Error bounds on the quadrupole moment Θ_xx of nitrite

Nitrite, NO₂⁻, lies in the yz plane, with z pointing from N along the bisector of its two equal bonds. It has N–O = 1.26 Å and ∠ONO = 116°. Ĥ is the Coulomb Hamiltonian of 16 electrons (8 more are frozen) in 11 orbitals: 2b₂² 4a₁² 5a₁² 3b₂² 1b₁² 4b₂² 1a₂² 6a₁² of Hartree–Fock (RHF) in aug-cc-pVDZ, and the 3 virtual combinations closest to the STO-3G space. Its rounded integrals define a finite-basis problem, not the continuum one. Energies are in mEh, with totals counted from E(RHF) = −204.120 Eh. The Fock levels are 2b₂ −1082 (76% on O), 4a₁ −623 (67% on O), 5a₁ −435 (56% on O), 3b₂ −430 (78% on O), 1b₁ −388 (58% on O), 4b₂ −213 (100% on O), 1a₂ −189 (100% on O), 6a₁ −161 (66% on O), 2b₁ 433 (58% on N), 7a₁ 905 (52% on O) and 5b₂ 955 (54% on N). Percentages are uncertified weights of orbitals on sets of like atoms and, below, of vectors in excitations i → a of the RHF determinant (only the largest are listed).

ψ is the lowest of 2351 ¹A₁ states (in C₂v), and A is the quadrupole moment Θ_xx, ½Σq(3x² − r²) over all charges q, about the centre of nuclear charge (in ea₀²). Operators are projected on these states. Enclose ⟨A⟩ in ψ from the means E, a and standard deviations σ, Δ of Ĥ, A in trial states φ: configuration interaction truncated by excitation rank. A sharp floor under the second level may be used. Bounds are rounded outwards. Widths are taken from the printed bounds; other table entries, intermediate steps and diagnostics use unrounded values.

As an exception, ratios quoted in the text come from the printed numbers. Bounds on sin θ are rounded up, and the worst-case cos θ down.

The one-electron matrix of A has the rounded eigenvalues −0.67, 0.5, 0.7, 1.13, 1.19, 1.31, 1.41, 2.48, 2.65, 3.44, 3.8, and the nuclei and frozen electrons add −25.63. Filling the unrounded ones from either end with 8 pairs gives A₋ = −9.6 ≤ A ≤ A₊ = 9.3. Shell by shell, RHF gives −25.630 (nuclei and frozen electrons) + 2×1.579 (2b₂) + 2×2.374 (4a₁) + 2×2.021 (5a₁) + 2×2.567 (3b₂) + 2×0.121 (1b₁) + 2×2.772 (4b₂) + 2×1.130 (1a₂) + 2×2.231 (6a₁) ≈ 3.96. The determinant's Δ² = 2×1.05² (4a₁ → 7a₁) + 2×1.01² (1b₁ → 2b₁) + 2×0.827² (3b₂ → 5b₂) + 2×0.539² (5a₁ → 7a₁) + … ≈ 2.50², and its σ² = 475² is 13% 3b₂ 1b₁ → 2b₁ 5b₂, 6.9% 1b₁² → 2b₁² and 5.9% 1a₂² → 2b₁². The second ¹A₁ level (85% 6a₁² → 2b₁²), rounded down, is β = 265. A verified Cholesky factorization of Ĥ − β plus a rank-one term proves that only ψ lies below it (this step needs the whole matrix, and is not timed below).

Write ψ = φ cos θ + χ sin θ, with χ ⊥ φ. Any admixture of levels above β adds to the spread of φ's energy, so (Temple, Eckart) tan θ ≤ σ/(β − E), which for CISD is 170.2/(265 + 115.4): at worst, sin θ = 0.409 and cos θ = 0.9125. If B ⪰ 0 has mean b in φ, Cauchy–Schwarz gives ⟨B⟩ ≥ ⟨ψ|B|φ⟩²/b ≥ (b cos θ − Δ sin θ)²/b for a positive bracket (Weinhold). Here a = 3.69 and Δ = 2.183. For B = A + 9.6 the bracket is 13.29×0.9125 − 2.183×0.409 = 11.23, so ⟨A⟩ ≥ −9.6 + 11.23²/13.29 ≈ −0.1. For B = 9.3 − A the bracket is 5.61×0.9125 − 2.183×0.409 = 4.23, so ⟨A⟩ ≤ 9.3 − 4.23²/5.61 ≈ 6.2.

The same steps for each trial state, with the milliseconds taken to find it, give:
φ | dimension | ms | E | σ | a | Δ | sin θ ≤ | lower | upper
RHF | 1 | <0.1 | 0.0 | 475 | 3.96 | 2.50 | 0.874 | −8.2 | A₊
CISD | 94 | 0.9 | −115.4 | 170 | 3.69 | 2.18 | 0.409 | −0.1 | 6.2
CISDT | 445 | 8 | −121.7 | 115 | 3.72 | 2.15 | 0.285 | 1.4 | 5.3
CISDTQ | 1269 | 220 | −125.5 | 29.8 | 3.70 | 2.13 | 0.0760 | 3.29 | 4.05
CISDTQ5 | 2031 | 790 | −125.7 | 9.35 | 3.70 | 2.13 | 0.0240 | 3.58 | 3.81

The RHF value, 3.959, is first excluded by CISDTQ5, and that proves that correlation in this space lowers ⟨A⟩ by 0.14 to 0.38 ea₀². ⟨A⟩ is positive, as CISDT is the first to prove. The width at CISDTQ5 is 88% of 0.261, the distance from RHF's 3.959 to the uncertified true 3.698.

Diagonalization (uncertified) gives E₀ = −125.72 and ⟨A⟩ = 3.698, and locates the slack. For some of the trial states, the table compares the bound on sin θ that an exact E₀ would allow with the true value, and then shows what the error χ is made of and how much it changes ⟨A⟩:
φ | E − E₀ | Eckart's √((E − E₀)/(β − E₀)) | true sin θ | χ | unsigned cosine of χ and (A − a)φ | linear term, sin 2θ ⟨χ, Aφ⟩ | ⟨A⟩ − a
CISD | 10 | 0.17 | 0.073 | 56% triples | 0.033 | 0.010 | 0.0078
CISDT | 4.0 | 0.11 | 0.038 | 88% quadruples | 0.11 | −0.018 | −0.018
CISDTQ | 0.20 | 0.023 | 0.0071 | 86% 5-fold excitations | 0.0093 | 0.00028 | 0.00018
CISDTQ5 | 0.018 | 0.0068 | 0.0019 | 98% 6-fold excitations | 0.017 | −0.00014 | −0.00014

At CISDT, the bound on sin θ is 7.5 times the truth: it allows for an error only 391 above E₀, while the root-mean-square excitation is 3050. For CISDT, (A − a)φ is 88% singles and χ mainly quadruples, and taking the two as parallel overstates the linear term 9.1-fold.

With CISDTQ5's sin θ ≤ 0.0240, other observables are bounded too:
observable | range | RHF | a | Δ | lower | upper
dipole moment μ_z, Σqz over all charges q, about the centre of nuclear charge (in D) | [−13.7, 15.5] | −0.67 | −0.38 | 2.81 | −0.53 | −0.23
kinetic energy, ½Σp² over the 16 active electrons (in Eh) | [36.3, 51.6] | 37.62 | 37.89 | 1.83 | 37.80 | 37.99

Varying N–O, with new orbitals, CISDTQ5 gives:
N–O | β − E | σ | sin θ ≤ | range | a | Δ | lower | upper
1.10 Å | 527 | 4.55 | 0.00863 | [−7.9, 8.1] | 3.736 | 1.72 | 3.705 | 3.766
1.26 Å | 391 | 9.35 | 0.0240 | [−9.6, 9.3] | 3.70 | 2.13 | 3.58 | 3.81
1.50 Å | 256 | 22.4 | 0.0871 | [−11.9, 11.5] | 3.7 | 2.69 | 3.1 | 4.3
1.70 Å | 170 | 31.7 | 0.184 | [−13.1, 14.1] | 4.2 | 3.06 | 2.5 | 5.7
2.00 Å | 90 | 27.1 | 0.290 | [−14.4, 20.1] | 5.4 | 3.53 | 1.8 | 8.6